The first electron miniband of a nonpolar GaN/AlGaN superlattice with seven layers in 10.5 nm

At zero in-plane momentum, an electron's envelope u(z) has H = −(d/dz) p (d/dz) + V, with p = (38.1/m) meV nm² for a relative mass m. These model layers repeat without end:

layer | material | d (nm) | V (meV) | m
1 | Al0.25Ga0.75N | 0.5 | 400 | 0.23
2 | GaN | 2.5 | 0 | 0.2
3 | Al0.25Ga0.75N | 1.5 | 400 | 0.23
4 | GaN | 2 | 0 | 0.2
5 | Al0.1Ga0.9N | 0.5 | 160 | 0.21
6 | Al0.25Ga0.75N | 1 | 400 | 0.23
7 | GaN | 2.5 | 0 | 0.2

Enclose miniband 1 for all Bloch vectors, in meV.

All bounds are rounded outwards (lower ones down, upper ones up). Widths, gaps and percentages come from the printed bounds.

A free (Neumann) cut lets u jump, so it can only lower the levels. A hard (Dirichlet) one forces u = 0, and can only raise them. Neither leaves any dependence on the Bloch vector. Cutting all seven interfaces leaves boxes with levels V + p(jπ/d)², from j = 0 if free and j = 1 if hard. Here p ≈ 165.65, 190.5, 165.65, 190.5, 181.43, 165.65, 190.5 and pπ²/d² ≈ 6540, 301, 727, 470, 7163, 1635, 301. Rounded outwards, the free levels start 0, 0 and the hard ones 301, 301.

Cutting through the middles of layers 1, 3 and 6 leaves three wells.

between layers | lowest free levels ≥ | lowest hard levels ≤
1 and 3 | 74.9 | 164.1
3 and 6 | 109.7 | 158.7, 615.2
6 and 1 | 68.7, 336.7 | 177.6

Sorted, these put miniband 1 in [68.7, 158.7] and miniband 2 above 74.9, which doesn't separate them.

Each level is certified by a count. A layer's solution with end values u and w gives ⟨H − E⟩ = a(u² + w²) − 2buw, where q = √(|E − V|/p), a = pq cot qd and b = pq/sin qd (hyperbolic if E < V). Adding these forms gives an exact Schur complement, a cyclic matrix in which neighbouring interfaces couple by −b (the last by +b if u is antiperiodic). So the levels below E number Σ ⌊qd/π⌋, over layers with E > V, plus that matrix's negative pivots (Wittrick–Williams).

By Floquet theory the bottom of miniband 1 is the first periodic level. At E = 77.7, with p and q unrounded in the later columns:

layer | E − V | q | qd | a | b
1 | −322.3 | 1.3949 | 0.697 | 383.356 | 305.896
2 | 77.7 | 0.6387 | 1.597 | −3.143 | 121.703
3 | −322.3 | 1.3949 | 2.092 | 238.208 | 57.910
4 | 77.7 | 0.6387 | 1.277 | 36.769 | 127.098
5 | −82.3 | 0.6735 | 0.337 | 376.471 | 356.088
6 | −322.3 | 1.3949 | 1.395 | 261.313 | 122.043
7 | 77.7 | 0.6387 | 1.597 | −3.143 | 121.703

From the interface before layer 1, the diagonal is 380.213, 380.213, 235.065, 274.977, 413.240, 637.784, 258.170 and the corner entry −121.703. These rounded entries have pivots 380, 134, 125, 248, 348, 274, 0.74, of the same signs as the exact ones, so the count is 0 + 0 = 0 and the bottom is above 77.7.

The top of miniband 1 is the first antiperiodic level. At E = 80.4:

layer | E − V | q | qd | a | b
1 | −319.6 | 1.3890 | 0.695 | 382.933 | 306.097
2 | 80.4 | 0.6497 | 1.624 | −6.607 | 123.935
3 | −319.6 | 1.3890 | 2.084 | 237.337 | 58.191
4 | 80.4 | 0.6497 | 1.299 | 34.450 | 128.464
5 | −79.6 | 0.6624 | 0.331 | 376.028 | 356.308
6 | −319.6 | 1.3890 | 1.389 | 260.594 | 122.339
7 | 80.4 | 0.6497 | 1.624 | −6.607 | 123.935

From the interface before layer 1, the diagonal is 376.326, 376.326, 230.730, 271.787, 410.478, 636.622, 253.987 and the corner entry 123.935. These rounded entries have pivots 376, 127, 110, 241, 342, 265, −0.38, of the same signs as the exact ones, so the count is 0 + 1 = 1 and the top is below 80.4.

Bisecting on the same count gives the levels for each choice of cut:

cut at | bottom ≥ | top ≤ | excess over the last row's width | time
every interface | 0 | 301 | 1.1×10⁴% | –
every barrier | 68.7 | 158.7 | 3309% | 0.2 s
middle of layer 1 only | 77.5 | 117.9 | 1430% | 0.1 s on average
middle of layer 2 only | 68.4 | 102.3 | 1184% | –
middle of layer 3 only | 76.41 | 82.17 | 118% | –
middle of layer 4 only | 77.30 | 80.48 | 20% | –
middle of layer 5 only | 72.71 | 81.32 | 226% | –
middle of layer 6 only | 73.4 | 85.3 | 351% | –
middle of layer 7 only | 68.9 | 105.5 | 1286% | –
no cut | 77.74 | 80.38 | – | 86 ms

The free cut in layer 6 loses about 4.3 at the bottom. Adding γu² just after it and subtracting γu² just before it changes nothing in the uncut crystal, but makes the bound 76.43 at γ = 60, 77.74 at γ = 120 and −34.61 at γ = 240 meV nm. These γ are chosen from the uncut crystal's edge state, as about half, once and twice its p(du/dz)/u ≈ 119 there.

With no cut, the bottom is also at most 77.75 and the top at least 80.37, so the width lies in [2.62, 2.64]. Miniband 2 starts in [118.28, 118.29], so the gap above lies in [37.90, 37.92].